The transverse-field Ising model on a 12-site fragment of the face-centred cubic lattice, at Γ = 1

With Pauli matrices on 12 sites, H = C − Γ Σ Xᵢ and C = Σ J ZᵢZⱼ over 20 bonds:
J = −1 on 1–2, 2–3, 2–4, 2–5, 3–4, 3–5, 3–6, 3–7, 4–7, 5–7, 6–8, 6–9, 6–10, 6–11, 7–11, 8–9, 8–10, 8–12, 9–11, 10–11
Bound the lowest energy E₀.

Bounds are rounded outwards (lower ones down, upper ones up), and the values g(b) are rounded down before they are summed. Errors come from the printed bounds.

C is least, −20, in 2 configurations, such as all up. So −20 − 12×1 = −32 ≤ E₀ ≤ −20. Give each site half of its bonds' energy, of size at most ½Σ|J|. Xᵢ anticommutes with that, so E₀ ≥ −2×√(1² + 0.5²) − 4×√(1² + 1.5²) − 4×√(1² + 2²) − 2×√(1² + 2.5²) ≥ −23.777.

No off-diagonal element is positive, so E₀ ≥ min Hψ/ψ over configurations, for any ψ > 0 (Barta). Take ψ = r^(C/2) with r = 0.655. If flipping site i raises C by 2bᵢ, then Hψ/ψ = Σ g(bᵢ) with g(b) = −b/2 − 0.655ᵇ, which is at least −2.621 at b = 5, −2.185 at 4, −1.782 at 3, −1.43 at 2, −1.155 at 1, −1 at 0, −1.027 at −1, −1.331 at −2, −2.059 at −3, −3.433 at −4, −5.795 at −5. The worst configuration at each value of C:
C | configurations | down spins of the worst | Hψ/ψ
−20 | 2 | {} | 2g(5) + 4g(4) + 4g(3) + 2g(1) ≥ −23.42
−18 | 4 | {1} | 2g(5) + 3g(4) + 4g(3) + g(2) + g(1) + g(−1) ≥ −22.537
−16 | 4 | {2…11} | 2g(5) + 2g(4) + 4g(3) + 2g(2) + 2g(−1) ≥ −21.654
−14 | 16 | {4} | g(5) + 2g(4) + 4g(3) + 2g(2) + 2g(1) + g(−3) ≥ −21.348
−12 | 42 | {2} | g(5) + 3g(4) + 3g(3) + 3g(1) + g(−1) + g(−4) ≥ −22.447
−10 | 84 | {3} | 2g(4) + 3g(3) + 2g(2) + 4g(1) + g(−5) ≥ −22.991
−8 | 152 | {1,3} | 2g(4) + 3g(3) + g(2) + 3g(1) + g(0) + g(−1) + g(−5) ≥ −22.433
−6 | 224 | {2,3,4,5,7…11} | g(4) + 3g(3) + 2g(2) + 2g(1) + g(0) + 2g(−1) + g(−5) ≥ −21.55
−4 | 362 | {2,7} | g(5) + g(4) + 2g(3) + g(2) + 2g(1) + 3g(−1) + 2g(−4) ≥ −22.057
−2 | 620 | {2,6} | g(4) + 2g(2) + 6g(1) + g(−1) + g(−4) + g(−5) ≥ −22.23
0 | 804 | {1,2,4,5,6,7} | 2g(2) + 6g(1) + 2g(0) + 2g(−5) ≥ −23.38
2 | 752 | {2,4,5,6,7} | g(2) + 5g(1) + 3g(0) + g(−1) + 2g(−5) ≥ −22.822
4 | 550 | {1,3,8,9,10,11} | 4g(1) + 4g(0) + 2g(−1) + 2g(−5) ≥ −22.264
6 | 316 | {2,6,7} | g(2) + 3g(1) + g(0) + 4g(−1) + 2g(−4) + g(−5) ≥ −22.664
8 | 128 | {1,3,8,11} | 2g(1) + 2g(0) + 5g(−1) + 2g(−4) + g(−5) ≥ −22.106
10 | 32 | {1,4,5,8,11} | 2g(1) + 4g(−1) + 2g(−2) + 2g(−3) + 2g(−4) ≥ −20.064
12 | 4 | {1,3,4,5,8,11} | 8g(−1) + 4g(−4) ≥ −21.948
So Barta's bound is E₀ ≥ −23.42.

The eigenvector certifies −22.23040 ≤ E₀ ≤ −22.23039. It has mean X ≈ 0.36, and weight ≈ 0.58 on the 2 minima of C. Optimized Barta and Rayleigh bounds, with sizes counted after symmetry, and errors from that upper end relative to the 2.23039 that it gains below −20:
  log ψ ∝ C (1 parameter): −23.408 (53%) and −21.676 (25%)
  a weight per bond (8 parameters): −22.940 (32%) and −21.927 (14%)
  + ZᵢZⱼ at distance 2 (16 parameters): −22.467 (11%) and −22.115 (5.2%)
  + all ZᵢZⱼ (26 parameters): −22.404 (7.8%) and −22.168 (2.8%)
  + any function of each bᵢ (34 parameters, 0.2 s): −22.270 (1.8%) and −22.215 (0.69%)
Minimizing ⟨H⟩ subject only to ⟨O†O⟩ ≥ 0 needs no enumeration. It gives −22.483 (11%; 83 moments) with O spanned by 1 and single Paulis, −22.483 (11%; 177 moments) with bond ZZ too and −22.2394 (0.40%; 1080 moments, 1 s) with all bond strings.

The two simple lower bounds at other fields, each retuned:
Γ | anticommutation ≥ | r | Barta ≥ | E₀ ≤
0.25 | −20.29 | 0.483 | −20.43 | −20.14
3 | −41.74 | 0.8402 | −40.66 | −38.28
10 | −121.89 | 0.95 | −121.36 | −120.53